Finite-size gap criteria for an anisotropic spin-½ ladder with an exact ground state

On an infinite chain with the rung singlet |s⟩ and the rung triplets |+⟩, |0⟩, |−⟩, Ω has amplitudes ⋯A(s₁)A(s₂)⋯, where
A(s) = [[4,0], [0,4]]
A(+) = [[0,2], [0,0]]
A(0) = [[3,0], [0,−3]]
A(−) = [[0,0], [−1,0]]
In H = Σhᵢ, each h projects 2 adjacent sites on the kernel of their density matrix in Ω. Bound the bulk gap Δ.

All bounds are rounded outwards (lower ones down, upper ones up). The percentage width comes from the printed bounds, as does the factor after “at least”, which is rounded down.

The entries of A(s₁)A(s₂) give the 2-site states that occur in Ω:
(1,1): 16|ss⟩ + 12|s0⟩ − 2|+−⟩ + 12|0s⟩ + 9|00⟩
(1,2): 8|s+⟩ + 8|+s⟩ − 6|+0⟩ + 6|0+⟩
(2,1): −4|s−⟩ + 3|0−⟩ − 4|−s⟩ − 3|−0⟩
(2,2): 16|ss⟩ − 12|s0⟩ − 12|0s⟩ + 9|00⟩ − 2|−+⟩
They span 4 of 16 dimensions. Products of length 1 span all 2×2 matrices and 2 sites have exactly 4 zero-energy states. So on any longer stretch those differ only by their end indices, and Ω is the infinite chain's only one. The range of h is the orthogonal complement, spanned by these orthogonal vectors (squared norms in brackets):
φ₁ = |++⟩ (1)
φ₂ = |−−⟩ (1)
φ₃ = |s0⟩ − |0s⟩ (2); φ₄ = |ss⟩ − |+−⟩ − 2|00⟩ − |−+⟩ (7); φ₅ = |s0⟩ + 12|+−⟩ + |0s⟩ − 12|−+⟩ (290); φ₆ = 22|ss⟩ + 41|+−⟩ − 30|00⟩ + 41|−+⟩ (4746)
φ₇ = |s+⟩ − |+s⟩ (2); φ₈ = |+0⟩ + |0+⟩ (2); φ₉ = 3|s+⟩ + 3|+s⟩ + 4|+0⟩ − 4|0+⟩ (50)
φ₁₀ = |s−⟩ − |−s⟩ (2); φ₁₁ = |0−⟩ + |−0⟩ (2); φ₁₂ = 3|s−⟩ + 4|0−⟩ + 3|−s⟩ − 4|−0⟩ (50)

H² is H plus anticommutators, and only those of overlapping terms can be negative. Projectors obey {h₁,h₂} ≥ −c(h₁ + h₂), where c² is the largest eigenvalue x < 1 of h₁h₂. Its distinct blocks with such an x above 0, with the inner products of the unnormalized vectors:
On the 20 states connected to |sss⟩ h₁ and h₂ have ranks 14 and 14; x = 0.244
On the 15 states connected to |ss+⟩ h₁ and h₂ have ranks 11 and 11; x = 0.244
φ₁|s⟩, φ₁|0⟩, φ₇|+⟩, φ₈|+⟩, φ₉|+⟩ against |s⟩φ₁, |0⟩φ₁, |+⟩φ₇, |+⟩φ₈, |+⟩φ₉: [[0,0,−1,0,3], [0,0,0,1,4], [1,0,−1,0,−3], [0,1,0,1,−4], [3,−4,3,4,−7]]; (2500x − 49)(x − 1)⁴ = 0; x = 49/2500
So c ≤ 0.494: H² ≥ (1 − 2c)H gives Δ ≥ 0.012.

Finite-size criteria. Let εₘ be the least nonzero level of m consecutive terms. Here ε₂ ≥ 0.5061, so for weights wⱼ the translates of (Σwⱼhⱼ)² sum to at least ε₂(Σwⱼ)²H/2, by Cauchy–Schwarz. That sum counts the products of terms n apart with weight qₙ = Σwⱼwⱼ₊ₙ. Compared with q₁H², it lacks only products of commuting terms, which are ≥ 0, and h² = h bounds its excess.
Knabe's flat weights: w = (1, 1), q = (2, 1), so H² + H ≥ (2²/2)·0.5061H, and Δ ≥ 0.0122.

The transfer map E(X) = ΣA(s)XA(s)ᵀ is [[25,4], [1,25]] on X₁₁,X₂₂ and 7 on X₁₂ (likewise transposed). From (x − 7)²(x − 23)(x − 27) = 0 its top eigenvalue is λ = 27, with left eigenvector L = diag(1, 2) and right R = diag(2, 1). The next in modulus is 23, so the correlation length is 6.24.

Upper bound. Superpose, with phases zˣ = e^(ikx), the states in which site x has B in place of A, where B(s) = 4e₁₁, B(+) = 0, B(0) = 3e₁₁, B(−) = −e₂₁ in matrix units eᵢⱼ. A term of H feels only the copies with B under it, and each φ with N ≠ 0 contributes:
φ | N = ⟨φ|BA + zAB⟩ | tr(N†LNR)/‖φ‖²
φ₄ | −2e₁₁ + 2e₂₂ | 16/7
φ₅ | 24e₁₁ + 24e₂₂ | 1152/145
φ₆ | 82e₁₁ − 82e₂₂ | 5.667
φ₇ | 8e₁₂ | 32
φ₈ | 6e₁₂ | 18
φ₁₀ | 4e₂₁ | 32
φ₁₁ | −3e₂₁ | 18
The sum 115.9, over λ²tr(LR) = 2916, is the energy per site: 0.03975 at k = 0. Less their component 1/2 along Ω, copies 0,1,2,3 sites apart overlap by 1/4, 23/108, 529/2916, 0.155, and the Fourier sum of all overlaps is the squared norm per site, 25/8. So Δ ≤ 0.0128. The single mode Σₓe^(ikx)(Oₓ − ⟨O⟩)Ω with O = |s⟩⟨0| and k = 0 gives 0.0815. Optimizing B on 1, 2, 3, 4 sites (12, 48, 192, 768 parameters, 4 s) gives Δ ≤ 0.012719, 0.012719, 0.012719, 0.012719 at k = 0.

The lower bounds from each length follow. A semidefinite program also finds a γ for which H² − γH splits into positive m-term pieces and positive distant products, so Δ ≥ γ.
m | largest matrix | εₘ ≥ | Knabe | unknowns in the program | γ | seconds
2 | 20 | 0.5061 | 0.0122 | 24 | 0.01244 | 0.05
3 | 70 | 0.3018 | none | 425 | 0.012654 | 0.3
4 | 252 | 0.2012 | none | – | not run | 0.09
5 | 924 | 0.1449 | none | – | not run | 2

So 0.012654 ≤ Δ ≤ 0.012719, a width of 0.51% of the upper bound. The level ε₅ exceeds Δ by a factor of at least 11.

Multiplying A(s) by t and rebuilding h gives these brackets, from γ on 3 terms and B on 3 sites:
t | correlation length | Δ
1/3 | 2.66 | 0.0560 to 0.0660
1/2 | 3.22 | 0.0454 to 0.0463
1 | 6.24 | 0.0126 to 0.0128
2 | 18.2 | 0.000978 to 0.00150
3 | 38.2 | 0 to 0.000342